Klein–Gordon levels of a kaon bound to a uniformly charged Ge nucleus, from both sides

In the continuum in three dimensions (ħ = c = 1, unit mass), (E − V)²ψ = (1 − ∇²)ψ with V = −0.234(3 − r²/169)/26 for r < 13 and −0.234/r beyond. This models a fixed nucleus with Z = 32, with rounded parameters and no other forces, and mc² is taken as 493.7 MeV. Bound the lowest positive E for ℓ = 0, ℓ = 1 and ℓ = 2. Errors are relative to the binding energy 1 − E.

Bounds are rounded outwards (lower ones down, upper ones up). Errors come from the printed numbers.

In each sector, and for any φ(r), completing a square gives 1 − ∇² ≥ M = 1 + φ′ + (2ℓ + 2)φ/r − φ². A solution needs (E − V)² ≥ M somewhere, and V ≤ 0, so E ≥ inf L with L = V + √M. From above, a trial energy E < 1 is at or above the level once ⟨(E − V)²⟩ ≥ 1 + ⟨p²⟩ in some state, so any reduced radial function u gives E ≤ ⟨V⟩ + √(1 + ⟨p²⟩ − ⟨V²⟩ + ⟨V⟩²). From a simple start, and with coefficients from convex optimization, each step adds the term that does best and can be rounded and proved in interval arithmetic, with near ties going to the shorter formula. A few of the others, picked by rank, are compared with it, using unrounded and uncertified optima. The tables give L at a few radii, the lower bound's error, and the time to round and prove it. Errors are measured from the middle of a validated node count's interval.

Take ℓ = 0. As V ≥ −0.234/r, N = ½ + √(0.25 − 0.054756) ≈ 0.941864 gives E ≥ N/√(N² + 0.054756) ≥ 0.9704 (129%).
1. With φ = 0.1, M = 0.2/r + 0.99 and L ≥ 0.9833, tightest at r ≈ 9.8.
2. Adding e^(−0.1r) removes 71% of the error. That gain would be 97% as large with r e^(−0.2r) and 44% with r e^(−0.5r). With φ = 0.158 − 0.158e^(−0.1r), M = 0.316/r + 0.975036 − 0.316e^(−0.1r)/r + 0.065728e^(−0.1r) − 0.024964e^(−0.2r) and L ≥ 0.986, tightest at r ≈ 11 and 42.
3. Adding 1/(10 + r) removes 71% of the error. That gain would be 76% as large with r/(5 + r) and 17% with r/√(400 + r²). With φ = −0.05 − 0.783e^(−0.1r) + 8.6/(10 + r), M = −0.1/r + 0.9975 − 1.566e^(−0.1r)/r − 0.613089e^(−0.2r) + 17.2/(r(10 + r)) + 0.86/(10 + r) + 13.4676e^(−0.1r)/(10 + r) − 82.56/(10 + r)² and L ≥ 0.98678, tightest at r ≈ 12 and 22.
A node count gives 0.9870997 < E < 0.9870998.
step | L(3) | L(6.9) | L(12) | L(20) | L(30) | error | time
1 | 1.0014 | 0.9850 | 0.9840 | 0.9883 | 0.9905 | 29% | 20 ms
2 | 0.9920 | 0.9877 | 0.9861 | 0.9869 | 0.9863 | 8.5% | 70 ms
3 | 0.98695 | 0.98744 | 0.98679 | 0.98681 | 0.98771 | 2.5% | 0.1 s
u = r e^(−0.1r) has ⟨p²⟩ = 0.01, ⟨V⟩ ≈ −0.017301 and ⟨V²⟩ ≈ 0.000338, so the root is about 1.004968 and E ≤ 0.98767 (4.4%). u = r e^(−0.193√(r² + 400)) has ⟨p²⟩ ≈ 0.0109649, ⟨V⟩ ≈ −0.0183411 and ⟨V²⟩ ≈ 0.0003639, so the root is about 1.0054538 and E ≤ 0.987113 (0.10%). The Schrödinger level, near 0.9871287 with its rest mass, is too high by about 0.22%.

Take ℓ = 1. As V ≥ −0.234/r, N = ½ + √(2.25 − 0.054756) ≈ 1.98164 gives E ≥ N/√(N² + 0.054756) ≥ 0.99310 (9.0%).
1. With φ = 0.117, M = 0.468/r + 0.986311 and L ≥ 0.99309, tightest at r ≈ 13 and ∞.
2. Adding e^(−0.2r) removes 48% of the error. That gain would be 55% as large with r/√(25 + r²). With φ = 0.113 − 0.11e^(−0.2r), M = 0.452/r + 0.987231 − 0.44e^(−0.2r)/r + 0.04686e^(−0.2r) − 0.0121e^(−0.4r) and L ≥ 0.99337, tightest at r ≈ 13 and 28.
3. Adding r/√(4 + r²) removes 53% of the error. That gain would be 99% as large with e^(−0.5r). With φ = 0.9 − 0.316e^(−0.2r) − 0.792r/√(4 + r²), M = 3.6/r + 0.19 − 1.264e^(−0.2r)/r + 0.632e^(−0.2r) − 3.96/√(4 + r²) + 1.4256r/√(4 + r²) − 0.099856e^(−0.4r) − 0.500544r e^(−0.2r)/√(4 + r²) − 0.627264r²/(4 + r²) + 0.792r²/(4 + r²)^(3/2) and L ≥ 0.99353, tightest at r ≈ 12 and 27.
A node count gives 0.99366981 < E < 0.99366982.
step | L(7) | L(14) | L(22) | L(34) | L(50) | error | time
1 | 1.00185 | 0.99311 | 0.99315 | 0.99316 | 0.99315 | 9.2% | 20 ms
2 | 0.99890 | 0.99344 | 0.99341 | 0.99340 | 0.99345 | 4.7% | 70 ms
3 | 0.99458 | 0.99373 | 0.99359 | 0.99358 | 0.99375 | 2.2% | 0.2 s
u = r² e^(−0.1r) has ⟨p²⟩ = 0.01, ⟨V⟩ ≈ −0.01123500 and ⟨V²⟩ ≈ 0.00015138, so the root is about 1.00497505 and E ≤ 0.993741 (1.1%). u = r^2.42 e^(−0.123r) has ⟨p²⟩ ≈ 0.01045198, ⟨V⟩ ≈ −0.01152802 and ⟨V²⟩ ≈ 0.00015555, so the root is about 1.00520114 and E ≤ 0.9936732 (0.053%).

Take ℓ = 2. As V ≥ −0.234/r, N = ½ + √(6.25 − 0.054756) ≈ 2.98902 gives E ≥ N/√(N² + 0.054756) ≥ 0.9969496 (0.23%).
1. With φ = 0.07846, M = 0.47076/r + 0.9938440284 and L ≥ 0.996916, tightest at r ≈ 13 and ∞.
2. Adding r/(4 + r²) removes 82% of the error. That gain would be 99.6% as large with 1/(2 + r). With φ = 0.07804 + 0.012r/(4 + r²), M = 0.46824/r + 0.9939097584 + 0.084/(4 + r²) − 0.00187296r/(4 + r²) − 0.024144r²/(4 + r²)² and L ≥ 0.9969492, tightest at r ≈ 51.
A node count gives 0.996956652 < E < 0.996956653.
step | L(20) | L(28) | L(43) | L(62) | L(90) | error | time
1 | 0.996954 | 0.996957 | 0.996951 | 0.996944 | 0.996937 | 1.3% | 20 ms
2 | 0.9969515 | 0.9969499 | 0.9969492 | 0.9969492 | 0.9969494 | 0.24% | 90 ms
u = r³ e^(−0.078r) has ⟨p²⟩ = 0.006084, ⟨V⟩ ≈ −0.006076541 and ⟨V²⟩ ≈ 0.000044014, so the root is about 1.003033853 and E ≤ 0.99695732 (0.022%). u = r³ e^(−0.0786√(r² + 25)) has ⟨p²⟩ ≈ 0.006059018, ⟨V⟩ ≈ −0.006064654 and ⟨V²⟩ ≈ 0.000043687, so the root is about 1.003021491 and E ≤ 0.99695684 (0.0062%).

Without the node counts, the best bounds above put the steps from one of these levels to the next between 3.16 and 3.41 MeV, and between 1.617 and 1.692 MeV.